Coupled CH₃ and CD₃ tops in 3,4-dimethylfuran-2,5-dione

In 3,4-dimethylfuran-2,5-dione (SMILES CC1=C(C)C(=O)OC1=O), top 1 is a CH₃ on C and top 2 a CD₃ on C. Let φᵢ be top i's angle from the potential's minimum, right-handed about the bond that points out to it. With pᵢ = −i∂/∂φᵢ, yᵢ = 1 − cos 3φᵢ and sᵢ = sin 3φᵢ, the model on the torus is, in cm⁻¹,

H = 5.33p₁² + 2.71p₂² + 0.01p₁p₂ + 96y₁ + 96y₂ − 8y₁y₂ + 14s₁s₂.

The potential was fitted to MP2/def2-TZVP energies of relaxed structures (rms error 2 cm⁻¹), and the kinetic terms come from the moments of inertia; the rounded numbers define H. Each pᵢ is conserved modulo 3. Let E(σ₁,σ₂) be the lowest level with pᵢ ≡ σᵢ, and bound E(0,0), E(1,0), E(0,1), E(1,1) and E(1,−1) well enough to order them. All claims are about this model, not about experiment.

Bounds, including derived ones and the separated tops' levels, are rounded outwards (lower ones down, upper ones up), unless marked ≈. The percentage comes from the printed numbers.

First separate the tops, using 0.01p₁p₂ ≥ −0.005(p₁² + p₂²), −8y₁y₂ ≥ −4(y₁² + y₂²) and 14s₁s₂ ≥ −7(s₁² + s₂²), with y² = 2y − s². Then H ≥ h₁ + h₂, with h₁ = 5.325p₁² + 88y₁ − 3s₁² and h₂ = 2.705p₂² + 88y₂ − 3s₂². Plane waves with a bounded tail give their two lowest levels from below: h₁ has 41.458 and 121.009 for σ = 0, and 41.713 and 116.21 for σ = ±1; h₂ has 30.275 and 87.957 for σ = 0, and 30.285 and 87.638 for σ = ±1. The sum of the two tops' lowest levels bounds a sector's lowest level. The smaller sum with one top excited, β, bounds its next level.

sector | separable bound | β
(0,0) | 71.733 | 129.415
(1,0) | 71.988 | 129.67
(0,1) | 71.743 | 129.096
(1,1) | 71.998 | 129.351
(1,−1) | 71.998 | 129.351

Against the upper bound E(0,0) ≤ 76.7385680 found below, this is 5.01 too low (6.5% of E(0,0), in 400 ms), whereas the product state closest to the last Ritz vector below gives E(0,0) ≤ 76.86, 0.12 higher. Switching on one coupling at a time (uncertified), 0.01p₁p₂ moves the level by −1.5×10⁻⁵ and leaves a slack of 0.048; −8y₁y₂ moves the level by −0.37 and leaves a slack of 0.70; 14s₁s₂ moves the level by −0.12 and leaves a slack of 4.2.

In waves with pᵢ = σᵢ + 3kᵢ, the diagonal is the kinetic energy plus 184, and the elements for a step in (p₁, p₂) are −44 for ±(3, 0), −44 for ±(0, 3), −5.5 for ±(3, 3) and 1.5 for ±(3, −3). Keep |kᵢ| ≤ M. The Ritz vector's mean and variance, evaluated exactly, go into Temple's inequality with β. In the table it first beats the separable bound at M = 2, where it is 77.127 − 116.10/(129.415 − 77.127) ≈ 74.91 for E(0,0). Differences between sectors are taken before the levels' bounds are rounded.

M | E(0,0) | E(1,0) − E(0,0) | E(0,1) − E(0,0) | E(1,1) − E(1,−1) | time
1 | [48, 87] | [−41, 40] | [−39, 40] | [−45, 45] | –
2 | [74.9, 77.2] | [−2.5, 2.6] | [−2.7, 2.5] | [−3.4, 3.4] | 20 ms
3 | [76.689, 76.745] | [0.13, 0.26] | [−0.09, 0.08] | [−0.12, 0.12] | 30 ms
4 | [76.73803, 76.73862] | [0.2002, 0.2015] | [0.0061, 0.0083] | [−0.0016, 0.0016] | 50 ms
5 | [76.7385653, 76.7385682] | [0.20087, 0.20089] | [0.007543, 0.007556] | [−1.2×10⁻⁵, 0.8×10⁻⁵] | 70 ms
6 | [76.7385679, 76.7385680] | [0.20087, 0.20088] | [0.0075523, 0.0075525] | [−2.151×10⁻⁶, −2.094×10⁻⁶] | 100 ms
7 | [76.7385679, 76.7385680] | [0.20087, 0.20088] | [0.0075524, 0.0075525] | [−2.1228×10⁻⁶, −2.1226×10⁻⁶] | 100 ms

The sign of E(1,0) − E(0,0) is fixed at M = 3, the sign of E(0,1) − E(0,0) is fixed at M = 4 and the sign of E(1,1) − E(1,−1) is fixed at M = 6. The last row's bounds also put E(1,0) − E(0,1) in [0.19332, 0.19333] and E(1,1) − E(1,0) in [0.0075267, 0.0075268], so the order in 3,4-dimethylfuran-2,5-dione is E(0,0) < E(0,1) < E(1,0) < E(1,1) < E(1,−1). The splitting E(1,0) − E(0,0) is 6.0219 to 6.0223 GHz. For independent tops the splittings would add; here the mean of E(1,±1) departs from that by an amount in [−2.46×10⁻⁵, −2.45×10⁻⁵]. Alone, and uncertified, 0.01p₁p₂ would make E(1,1) − E(1,−1) equal to 6.6×10⁻⁷, and 14s₁s₂ to −2.5×10⁻⁸.

Gaps and ratios use the printed bounds unless stated. Intermediate decimals and uncertified values are each rounded from full precision. The conclusions use the row M = 7.